Quenched free energy of a disordered three-state Potts ladder

Each site of an infinite two-leg ladder has one of three colours. A step adds a rung, with weight u if its colours agree or v if not, times x for each leg along which the colour repeats. Steps are independently of type A with u = 2 or B with u = 6, equally likely, and x = 2 and v = 1 throughout. Bound γ = lim ⟨ln Z⟩/N = −βf per step.

Bounds are rounded outwards (lower ones down, upper ones up), as are the least and greatest ratios below. Gaps come from the printed numbers.

The state is the last rung, alike or unlike. From the old state (row) to the new (column), the transfer matrices are A = [12 10; 10 11] and B = [36 10; 30 11].

By Jensen, averaging Z itself bounds γ from above: (1/2)A + (1/2)B = [24 10; 20 11] has the characteristic polynomial λ² − 35λ + 64 and top eigenvalue (35 + √969)/2 ≈ 33.0644, so γ ≤ 3.4985. Multiplying each type's matrix by some c > 0 only adds ⟨ln c⟩ to γ, but can improve this annealed bound (Morita). Annealing shifts the types' frequencies to 0.323 and 0.677, and c = (2, 1) counters that. It gives [60 30; 50 33]/2, with eigenvalue (93 + √6729)/4 ≈ 43.7576, and subtracting (1/2) ln 2 leaves γ ≤ 3.4321. Such weights on runs of 2, 3 and 4 steps give 3.4318634, 3.4318634 and 3.4318634. From below, ln Z is convex in the entries' logarithms, so each entry may be replaced by its geometric mean: [20.78461 10; 17.32051 11] has eigenvalue 29.9330, and γ ≥ 3.3989.

End the product of matrices with the column e = (1, 1), which doesn't change γ. A step M after the k steps W multiplies Z by a weighted mean of the ratios of WMe's components to We's, whatever came earlier. So the mean logarithms of the least and greatest ratio bound γ.
k = 0: Ae = (22, 21): 21 to 22; Be = (46, 41): 41 to 46. So (1/2) ln 21 + (1/2) ln 41 ≤ γ ≤ (1/2) ln 22 + (1/2) ln 46, or 3.379 ≤ γ ≤ 3.460.
k = 1: AAe = (474, 451): 451/21 to 237/11; ABe = (962, 911): 911/21 to 481/11; BAe = (1002, 891): 891/41 to 501/23; BBe = (2066, 1831): 1831/41 to 1033/23. So (1/4) ln(451/21) + (1/4) ln(911/21) + (1/4) ln(891/41) + (1/4) ln(1831/41) ≤ γ ≤ (1/4) ln(237/11) + (1/4) ln(481/11) + (1/4) ln(501/23) + (1/4) ln(1033/23), or 3.4286 ≤ γ ≤ 3.4335.
k = 2: AAAe = (10198, 9701): 21.509 to 21.515; AABe = (20654, 19641): 43.549 to 43.574; ABAe = (20934, 19821): 21.757 to 21.761; ABBe = (43102, 40801): 44.787 to 44.805; BAAe = (21574, 19181): 21.527 to 21.531; BABe = (43742, 38881): 43.637 to 43.655; BBAe = (44982, 39861): 21.770 to 21.773; BBBe = (92686, 82121): 44.850 to 44.863. The unrounded ratios give 3.43167 ≤ γ ≤ 3.43196.
k = 3: AAAAe = (219386, 208691): 21.512 to 21.513; AAABe = (444258, 422591): 43.561 to 43.564; AABAe = (449418, 427371): 21.759 to 21.760; AABBe = (925234, 879831): 44.795 to 44.797; ABAAe = (450698, 426731): 21.529 to 21.530; ABABe = (913714, 865111): 43.646 to 43.648; ABBAe = (938394, 888291): 21.771 to 21.772; ABBBe = (1933442, 1830191): 44.856 to 44.858; BAAAe = (464138, 412651): 21.513 to 21.514; BAABe = (939954, 835671): 43.567 to 43.569; BABAe = (951834, 846051): 21.760 to 21.761; BABBe = (1959682, 1741871): 44.800 to 44.801; BBAAe = (968474, 858211): 21.530 to 21.531; BBABe = (1963522, 1739951): 43.650 to 43.652; BBBAe = (2017962, 1787931): 21.771 to 21.773; BBBBe = (4157906, 3683911): 44.859 to 44.861. The unrounded ratios give 3.431852 ≤ γ ≤ 3.431870.

Gaps are relative to the plain annealed bound's excess over the last row's midpoint, 0.0666.
k | sequences | γ ≥ | γ ≤ | gap | time
3 | 16 | 3.431852 | 3.431870 | 0.027% | <0.01 s
4 | 32 | 3.43186270 | 3.43186369 | 0.0015% | <0.01 s
5 | 64 | 3.431863312 | 3.431863371 | 8.9×10⁻⁵% | <0.01 s

The periodic chain AB = [732 230; 690 221] grows at 3.4281 per step, below γ. Long pure stretches, with eigenvalues (23 + √401)/2 and (47 + 5√73)/2, give 3.4361, above γ.